Gap of a frustration-free condensate with 3 modes

N bosons with annihilators a, b, c have the Hamiltonian H/N, where H = B₁†B₁ and
B₁ = ac − 2b²
Bound the least nonzero level Δ as N → ∞.

H is a sum of positive terms hᵢⱼ, one for each pair of particles. On monomials in the creation operators it acts by differentiation, and is an integer matrix. It conserves n(b) + 2n(c). Two particles: H = [[1,−4], [−2,8]] on ac,b²; and H = 0 on any other pair. So a pair term has norm 9.

Upper bounds. A condensate φ on which every B vanishes has zero energy. Move one boson to an eigenvector of the weighted sum of ∇B∇Bᵀ/|φ|². That state is an eigenstate of H/N up to an error of order 1/√N, so each nonzero eigenvalue x is at least Δ. A search for condensates with low x gave these examples. By amplitudes a:b:c,
1:0:0 has [[0,0,0], [0,0,0], [0,0,1]], x²(x − 1) = 0, so Δ ≤ 1.
0:0:1 has [[1,0,0], [0,0,0], [0,0,0]], x²(x − 1) = 0, so Δ ≤ 1.
1:4:32 has [[1024,−512,32], [−512,256,−16], [32,−16,1]]/1041, x²(347x − 427) = 0, so Δ ≤ 427/347.
1:1:2 has [[4,−8,2], [−8,16,−4], [2,−4,1]]/6, x²(2x − 7) = 0, so Δ ≤ 7/2.
1:2:8 has [[64,−64,8], [−64,64,−8], [8,−8,1]]/69, x²(23x − 43) = 0, so Δ ≤ 43/23.

Lower bounds. H² sums products of pair terms that coincide (≥ 0), share one particle (T) or are disjoint (R ≥ 0). If T + tR ≥ κH for n particles and some fixed t, averaging over the n-subsets of N particles gives T + tR(n − 3)/(N − 3) ≥ κH(N − 2)/(n − 2). For large N the left side is at most H², so Δ ≥ κ/(n − 2). For n = 3, κ is the least generalized eigenvalue away from the zero mode. On the classes of connected states on which H acts, leaving out repeated spectra:
a²c,ab²: H = [[2,−4], [−4,8]], T = [[2,−4], [−4,8]], κ = 1
abc,b³: H = [[1,−12], [−2,24]], T = [[16,−192], [−32,384]], κ = 16
So Δ ≥ 1.

Lower bounds on Δ as n grows. Knabe's version uses only the n-particle gap ε and the pair term's norm, and the other columns are κ/(n − 2):
n | largest matrix | gap ε of H ≥ | Knabe (ε − 9)/(n − 2) | t = 0 | t = 1 | t = 100 | seconds
3 | 2 | 10 | 1 | 1 | 1 | 1 | 0.03
4 | 3 | 11 | 1 | 1 | 1 | 1 | 0.03
5 | 3 | 12 | 1 | 1 | 1 | 1 | 0.05
7 | 4 | 14 | 1 | 1 | 1 | 1 | 0.09
10 | 6 | 17 | 1 | 1 | 1 | 1 | 0.2
15 | 8 | 22 | 1 | 1 | 1 | 1 | 0.2
25 | 13 | 32 | 1 | 1 | 1 | 1 | 0.3

So Δ = 1 exactly. A worst state (uncertified) at n = 25, t = 100 has mean composition 95:2:3%, against 100:0:0% for the nearest tied best condensate above.